A particle in a convex octagon

The vertices are A(0, 0), B(6, 0), C(7, 1), D(9, 7), E(7, 8), F(2, 8), G(1, 6) and H(0, 2). Bound the lowest eigenvalue λ of the continuum −∇² with hard walls.

Bounds are rounded outwards (lower ones down, upper ones up), and mean energies are rounded up. Gaps and errors come from the printed bounds.

Each side has a linear function d that vanishes on it, and a point's distance from it is d/|∇d|.

side | function | length | value at (4, 4) | length/distance
AB | d₁ = y | 6 | 4 | 3/2
BC | d₂ = y + 6 − x | √2 | 6 | 1/3
CD | d₃ = y + 20 − 3x | 2√10 | 12 | 5/3
DE | d₄ = 23 − x − 2y | √5 | 11 | 5/11
EF | d₅ = 8 − y | 5 | 4 | 5/4
FG | d₆ = 2x + 4 − y | √5 | 8 | 5/8
GH | d₇ = 4x + 2 − y | √17 | 14 | 17/14
HA | d₈ = x | 2 | 4 | 1/2

The area is S = 57.5, the perimeter P = 29.334, and the last column adds up to Q = 7.5438. As 4d₃ + d₅ + 3d₇ = 94, the inradius is R ≤ 94/(4√10 + 1 + 3√17) ≤ 3.613. With j = 2.4048255… the first zero of J₀, the classical inequalities for convex regions give:

name | inequality | bound
Hersch | λ ≥ (π/2R)² | 0.1890
Makai | λ ≥ (πP/4S)² | 0.1605
Faber–Krahn | λ ≥ πj²/S | 0.3159
Pólya–Szegő | λ ≤ j²Q/2S | 0.3794
Pólya | λ ≤ (πP/2S)² | 0.6422

Next, |∇ψ|² = (1/10)(∂xψ + 3∂yψ)² + (1/10)(3∂xψ − ∂yψ)². The longest chords in these directions are (8/3)×(1, 3) (between E and (13/3, 0)) and (23/10)×(3, −1) (between G and (79/10, 37/10)). On a chord t×v, the squared derivative along v costs at least π²/t², so λ ≥ π²(9/640 + 10/529) ≥ 0.3253.

Barta's bound is the infimum of −∇²φ/φ for a positive φ. With φ = d₁^0.8 d₂^0.05 d₃^0.9 d₄^0.5 d₅^0.55 d₆^0.25 d₇^0.65 d₈^0.35 that ratio is

0.16/d₁² + 0.095/d₂² + 0.9/d₃² + 1.25/d₄² + 0.2475/d₅² + 0.9375/d₆² + 3.8675/d₇² + 0.2275/d₈² − 0.08/(d₁d₂) − 1.44/(d₁d₃) + 1.6/(d₁d₄) + 0.88/(d₁d₅) + 0.4/(d₁d₆) + 1.04/(d₁d₇) − 0.36/(d₂d₃) + 0.05/(d₂d₄) + 0.055/(d₂d₅) + 0.075/(d₂d₆) + 0.325/(d₂d₇) + 0.035/(d₂d₈) − 0.9/(d₃d₄) + 0.99/(d₃d₅) + 3.15/(d₃d₆) + 15.21/(d₃d₇) + 1.89/(d₃d₈) − 1.1/(d₄d₅) + 1.3/(d₄d₇) + 0.35/(d₄d₈) − 0.275/(d₅d₆) − 0.715/(d₅d₇) − 2.925/(d₆d₇) − 0.35/(d₆d₈) − 1.82/(d₇d₈).

Exact Bernstein coefficients on 21 triangles show it to be at least 0.261. At (3.8, 4.6), where d = (4.6, 6.8, 13.2, 10, 3.4, 7, 12.6, 3.8), it is 0.2620. This bound is below Faber–Krahn's.

Crouzeix–Raviart elements prove λ₂ ≥ 0.760, so Temple's bound is mean − variance/(0.760 − mean). The trial states are d₁d₂d₃d₄d₅d₆d₇d₈ times a polynomial. The mean energy and variance below belong to the polynomial that is best for Temple, and Rayleigh's upper bound has its own.

degree | terms | mean | variance | Temple | Rayleigh | gap/Rayleigh | time
0 | 1 | 0.4125 | 0.10916 | 0.0983 | 0.4125 | 76% | 9 ms
1 | 3 | 0.4057 | 0.10595 | 0.1066 | 0.3991 | 73% | 10 ms
2 | 6 | 0.3816 | 0.08747 | 0.1504 | 0.3666 | 59% | 10 ms
4 | 15 | 0.38228 | 0.07482 | 0.1841 | 0.3523 | 48% | 20 ms
6 | 28 | 0.3849 | 0.0663 | 0.2081 | 0.3469 | 40% | 40 ms
8 | 45 | 0.3842 | 0.0602 | 0.2240 | 0.3446 | 35% | 60 ms

Lehmann–Goerisch with 1156 quintic finite-element functions gives 0.3428262 ≤ λ ≤ 0.3428265. Measured from the latter, Temple's error at degree 8 is about 67 times Rayleigh's. At G, with 167.5°, ψ grows as r^1.07, but these polynomials as r².